From DQG towards DQG+T1+T2, one inequality at a time: nitrobenzene (C₆H₅NO₂), (6e, 6o)

The model geometry is planar C2v, with these bond lengths in Å: each N–O 1.21; C1–N 1.44; C1–C2, C1–C6 1.39; C2–C3, C5–C6 1.38; C3–C4, C4–C5 1.39; C2–H1, C6–H5 1.08; C3–H2, C5–H4 1.08; C4–H3 1.08. Angles: C2–C1–N 119°, O1–N–C1 118°, C3–C2–C1 119°, H1–C2–C1 119°, H2–C3–C2 120°. H is the Coulomb Hamiltonian of 6 electrons in the 6 natural orbitals of a ¹A₁ CASSCF/6-31G solution, with 29 inner orbitals (15 a₁, 2 a₂, 2 b₁, 10 b₂) kept full. This finite model is defined by its integrals in double precision, and its lower bounds say nothing about the continuum.

Orbitals (C2v labels; main atomic weights):
1 (a₁): σ(C3–C4, C4–C5); C3/C5 2p 42%, C4 2s 28%
2 (b₂): σ(C3–C4, C4–C5); C4 2p 49%, C3/C5 2p 39%
3 (b₁): π(C3–C4, C4–C5); C4 2p 48%, C3/C5 2p 45%
4 (b₁): π*(C3–C4, C4–C5); C4 2p 50%, C3/C5 2p 37%
5 (a₁): σ*(C3–C4, C4–C5); C4 2s 37%, C3/C5 2p 28%, C3/C5 2s 19%
6 (b₂): σ*(C3–C4, C4–C5); C4 2p 44%, C3/C5 2p 28%

The determinant Φ with occupations |222000⟩ lies at −433.9753 hartree. E is H's lowest singlet eigenvalue, in millihartree (mEh) from there, and −E will be called the correlation energy. Starting from the DQG lower bound, how much does each short violated inequality of type T1 or T2 buy?

Energy bounds are rounded outwards (lower ones down, upper ones up). The gaps and percentages that follow come from the printed numbers.

⟨H⟩ is linear in the one- and two-electron density matrices (the moments), so its minimum under conditions that every state obeys is a lower bound, here certified in interval arithmetic. The minimizing moments are called the optimum. With annihilators a, occupations n = a†a and their total N, ⟨B†B⟩ ≥ 0 for any linear combination B of monomials aa (D), a†a† (Q) or a†a (G). For aaa (T1) or a†aa (T2), the three-electron terms cancel in ⟨B†B + BB†⟩ ≥ 0. The moments are spin-invariant, and obey the sum rules ⟨X(N − 6)⟩ = ⟨XS_z⟩ = 0 for X = 1 or a†a.

Full CI (55 ¹A₁ functions) gives a state Ψ with the leading weights |222000⟩ 0.968, |220200⟩ 0.011, |211101⟩ 0.0058, |121110⟩ 0.0052, |112011⟩ 0.0038, |202002⟩ 0.0023 and occupations 1.985, 1.983, 1.967, 0.034, 0.016, 0.015. Ψ proves E ≤ −58.2231 and is numerically exact, so a lower bound's gap to that is its own slack. DQG gives E ≥ −61.46, a gap of 5.6% of the correlation energy, and DQG+T1+T2 gives E ≥ −58.3646 (0.24%, in 0.3 s). Each step below finds a few monomials that expose a violation in the last optimum, imposes the condition on all their combinations (a small block of its matrix), and minimizes again. Progress is given as a share of the way from DQG to DQG+T1+T2. Moments are uncertified, and those of the DQG optimum include the occupations 1.983, 1.983, 1.963, 0.037, 0.017, 0.017.

Step 1. The optimum violates T1 on orbitals 1, 2 [σ(C3–C4, C4–C5)] and 5 [σ*(C3–C4, C4–C5)]. Take B₁ = a₂↓a₂↑a₁↑ and B₂ = a₅↓a₅↑a₁↑ (braces are anticommutators).
rounded mean of | Ψ | DQG
{B₁†, B₁} = n₁↑n₂↑n₂↓ + (1−n₁↑)(1−n₂↑)(1−n₂↓) = 1 − n₁↑ − n₂↑ − n₂↓ + n₁↑n₂↑ + n₁↑n₂↓ + n₂↑n₂↓ | 0.9816 | 0.9846
{B₂†, B₂} = n₁↑n₅↑n₅↓ + (1−n₁↑)(1−n₅↑)(1−n₅↓) | 0.0016 | 0.0000
{B₁†, B₂} = [n₁↑ + (1−n₁↑)]a†₂↑a†₂↓a₅↓a₅↑ = a†₂↑a†₂↓a₅↓a₅↑ | −0.0299 | −0.0419
In the last column B₂ has a mean square of about zero, which by Cauchy–Schwarz leaves no room for such a cross term. For B = B₁ + 15B₂, ⟨B†B + BB†⟩ = 0.9846 + 225×0.0000 − 30×0.0419 = −0.2724, against 0.4446 in Ψ. Then E ≥ −61.35, up by 0.11, and 3.6% of the way.

Step 2. The optimum violates T1 on orbitals 1 [σ(C3–C4, C4–C5)], 3 [π(C3–C4, C4–C5)] and 4 [π*(C3–C4, C4–C5)]. Take B₁ = a₃↑a₁↓a₁↑ and B₂ = a₄↓a₄↑a₃↑.
rounded mean of | Ψ | after step 1
{B₁†, B₁} = n₁↑n₁↓n₃↑ + (1−n₁↑)(1−n₁↓)(1−n₃↑) = 1 − n₁↑ − n₁↓ − n₃↑ + n₁↑n₁↓ + n₁↑n₃↑ + n₁↓n₃↑ | 0.9744 | 0.9749
{B₂†, B₂} = n₃↑n₄↑n₄↓ + (1−n₃↑)(1−n₄↑)(1−n₄↓) | 0.0005 | −0.0002
{B₁†, B₂} = [n₃↑ + (1−n₃↑)]a†₁↑a†₁↓a₄↓a₄↑ = a†₁↑a†₁↓a₄↓a₄↑ | −0.0169 | −0.0324
The last column's −0.0002 for B₂ is already impossible, and the cross term makes it worse. For B = B₁ + 18B₂, ⟨B†B + BB†⟩ = 0.9749 − 324×0.0002 − 36×0.0324 = −0.2563, against 0.5280 in Ψ. Then E ≥ −61.30, up by 0.05, and 5.2% of the way.

Step 3. The optimum violates T1 on orbitals 2 [σ(C3–C4, C4–C5)] and 5, 6 [σ*(C3–C4, C4–C5)]. Take B₁ = a₅↓a₅↑a₂↑ and B₂ = a₆↓a₆↑a₂↑.
rounded mean of | Ψ | after step 2
{B₁†, B₁} = n₂↑n₅↑n₅↓ + (1−n₂↑)(1−n₅↑)(1−n₅↓) = 1 − n₂↑ − n₅↑ − n₅↓ + n₂↑n₅↑ + n₂↑n₅↓ + n₅↑n₅↓ | 0.0076 | 0.0065
{B₂†, B₂} = n₂↑n₆↑n₆↓ + (1−n₂↑)(1−n₆↑)(1−n₆↓) | 0.0013 | 0.0010
{B₁†, B₂} = [n₂↑ + (1−n₂↑)]a†₅↑a†₅↓a₆↓a₆↑ = a†₅↑a†₅↓a₆↓a₆↑ | 0.0023 | 0.0033
In the last column the cross term's size exceeds the Cauchy–Schwarz limit √(0.0065×0.0010) = 0.0025. For B = B₁ − 2B₂, ⟨B†B + BB†⟩ = 0.0065 + 4×0.0010 − 4×0.0033 = −0.0027, against 0.0036 in Ψ. Then E ≥ −61.28, up by 0.02, and 5.8% of the way.

Step 4. The optimum violates T1 on orbitals 1, 2 [σ(C3–C4, C4–C5)] and 5, 6 [σ*(C3–C4, C4–C5)]. Take B₁ = a₆↑a₁↓a₁↑ and B₂ = a₅↑a₂↑a₁↓.
rounded mean of | Ψ | after step 3
{B₁†, B₁} = n₁↑n₁↓n₆↑ + (1−n₁↑)(1−n₁↓)(1−n₆↑) = 1 − n₁↑ − n₁↓ − n₆↑ + n₁↑n₁↓ + n₁↑n₆↑ + n₁↓n₆↑ | 0.0077 | 0.0081
{B₂†, B₂} = n₁↓n₂↑n₅↑ + (1−n₁↓)(1−n₂↑)(1−n₅↑) | 0.0048 | 0.0032
{B₁†, B₂} = −[n₁↓ + (1−n₁↓)]a†₁↑a†₆↑a₅↑a₂↑ = −a†₁↑a†₆↑a₅↑a₂↑ | 0.0057 | 0.0057
In the last column the cross term's size exceeds the Cauchy–Schwarz limit √(0.0081×0.0032) = 0.0051. For B = B₁ − 2B₂, ⟨B†B + BB†⟩ = 0.0081 + 4×0.0032 − 4×0.0057 = −0.0019, against 0.0041 in Ψ. Then E ≥ −61.21, up by 0.07, and 8.1% of the way.

Step 5. The optimum violates T1 on orbitals 1 [σ(C3–C4, C4–C5)], 3 [π(C3–C4, C4–C5)] and 4 [π*(C3–C4, C4–C5)]. For B = a₄↑a₃↑a₁↑, {B†, B} = n₁↑n₃↑n₄↑ + (1−n₁↑)(1−n₃↑)(1−n₄↑) = 1 − n₁↑ − n₃↑ − n₄↑ + n₁↑n₃↑ + n₁↑n₄↑ + n₃↑n₄↑ has the mean 0.0002 in Ψ, but −0.0007 in that optimum. Then E ≥ −61.16, up by 0.05, and 9.7% of the way.

Step 6. The optimum violates T1 on orbitals 1, 2 [σ(C3–C4, C4–C5)], 4 [π*(C3–C4, C4–C5)] and 5 [σ*(C3–C4, C4–C5)]. Take B₁ = a₂↓a₂↑a₁↑, B₂ = a₄↓a₄↑a₁↑ and B₃ = a₅↓a₅↑a₁↑.
rounded mean of | Ψ | after step 5
{B₁†, B₁} = n₁↑n₂↑n₂↓ + (1−n₁↑)(1−n₂↑)(1−n₂↓) = 1 − n₁↑ − n₂↑ − n₂↓ + n₁↑n₂↑ + n₁↑n₂↓ + n₂↑n₂↓ | 0.9816 | 0.9829
{B₂†, B₂} = n₁↑n₄↑n₄↓ + (1−n₁↑)(1−n₄↑)(1−n₄↓) | 0.0150 | 0.0136
{B₃†, B₃} = n₁↑n₅↑n₅↓ + (1−n₁↑)(1−n₅↑)(1−n₅↓) | 0.0016 | 0.0014
{B₁†, B₂} = [n₁↑ + (1−n₁↑)]a†₂↑a†₂↓a₄↓a₄↑ = a†₂↑a†₂↓a₄↓a₄↑ | −0.0057 | 0.0055
{B₁†, B₃} = [n₁↑ + (1−n₁↑)]a†₂↑a†₂↓a₅↓a₅↑ = a†₂↑a†₂↓a₅↓a₅↑ | −0.0299 | −0.0370
{B₂†, B₃} = [n₁↑ + (1−n₁↑)]a†₄↑a†₄↓a₅↓a₅↑ = a†₄↑a†₄↓a₅↓a₅↑ | 0.0022 | 0.0037
For B = B₁ − 5B₂ + 17B₃, the last column gives ⟨B†B + BB†⟩ = 0.9829 + 25×0.0136 + 289×0.0014 − 10×0.0055 − 34×0.0370 − 170×0.0037 = −0.2145, against 0.4854 in Ψ. Then E ≥ −61.12, up by 0.04, and 11% of the way.

Step 7. The optimum violates T1 on orbitals 1, 2 [σ(C3–C4, C4–C5)], 3 [π(C3–C4, C4–C5)] and 5, 6 [σ*(C3–C4, C4–C5)]. Take B₁ = a₆↑a₃↑a₁↑ and B₂ = a₅↑a₃↑a₂↑.
rounded mean of | Ψ | after step 6
{B₁†, B₁} = n₁↑n₃↑n₆↑ + (1−n₁↑)(1−n₃↑)(1−n₆↑) = 1 − n₁↑ − n₃↑ − n₆↑ + n₁↑n₃↑ + n₁↑n₆↑ + n₃↑n₆↑ | 0.0058 | 0.0060
{B₂†, B₂} = n₂↑n₃↑n₅↑ + (1−n₂↑)(1−n₃↑)(1−n₅↑) | 0.0060 | 0.0050
{B₁†, B₂} = [n₃↑ + (1−n₃↑)]a†₁↑a†₆↑a₅↑a₂↑ = a†₁↑a†₆↑a₅↑a₂↑ | −0.0057 | −0.0059
In the last column the cross term's size exceeds the Cauchy–Schwarz limit √(0.0060×0.0050) = 0.0055. For B = B₁ + B₂, ⟨B†B + BB†⟩ = 0.0060 + 0.0050 − 2×0.0059 = −0.0008, against 0.0004 in Ψ. Then E ≥ −60.93, up by 0.19, and 17% of the way.

Step 8. The optimum violates T2 on orbitals 1, 2 [σ(C3–C4, C4–C5)], 3 [π(C3–C4, C4–C5)] and 5, 6 [σ*(C3–C4, C4–C5)]. Take B₁ = a†₁↓a₅↑a₂↑, B₂ = a†₃↓a₆↑a₃↑ and B₃ = a†₁↓a₆↑a₁↑, with {B₁†, B₂} = 0.
rounded mean of | Ψ | after step 7
{B₁†, B₁} = (1−n₁↓)n₂↑n₅↑ + n₁↓(1−n₂↑)(1−n₅↑) = n₁↓ − n₁↓n₂↑ − n₁↓n₅↑ + n₂↑n₅↑ | 0.00784 | 0.00835
{B₂†, B₂} = n₃↑(1−n₃↓)n₆↑ + (1−n₃↑)n₃↓(1−n₆↑) | 0.00628 | 0.00455
{B₃†, B₃} = n₁↑(1−n₁↓)n₆↑ + (1−n₁↑)n₁↓(1−n₆↑) | 0.00504 | 0.00417
{B₁†, B₃} = [(1−n₁↓) + n₁↓]a†₂↑a†₅↑a₆↑a₁↑ = a†₂↑a†₅↑a₆↑a₁↑ | −0.00571 | −0.00595
{B₂†, B₃} = [n₆↑ + (1−n₆↑)]a†₁↓a†₃↑a₃↓a₁↑ = a†₁↓a†₃↑a₃↓a₁↑ | −0.00172 | −0.00197
For B = B₁ + B₂ + 2B₃, the last column gives ⟨B†B + BB†⟩ = 0.00835 + 0.00455 + 4×0.00417 − 4×0.00595 − 4×0.00197 = −0.00210, against 0.00456 in Ψ. Then E ≥ −60.84, up by 0.09, and 20% of the way.

Some later steps, taken in the same way:
step | type | the block's lowest eigenvalue | E ≥ | of the way | gap over −E
10 | T1 | −0.00071 | −60.74 | 23% | 4.3%
15 | T1 | −0.00025 | −60.29 | 38% | 3.5%
20 | T2 | −0.00036 | −60.11 | 44% | 3.2%
30 | T1 | −0.000028 | −59.96 | 48% | 3.0%
40 | T2 | −0.000045 | −59.82 | 53% | 2.7%

At step 10, withdrawing the block of step 1, 2, 3, 4, 5, 6, 7 or 8 would cost under 0.01, under 0.01, under 0.01, 0.16, under 0.01, 0.03, 0.11 or 0.18 mEh. After step 40, the whole matrices still have an eigenvalue of −0.00070 in T1 and −0.00097 in T2.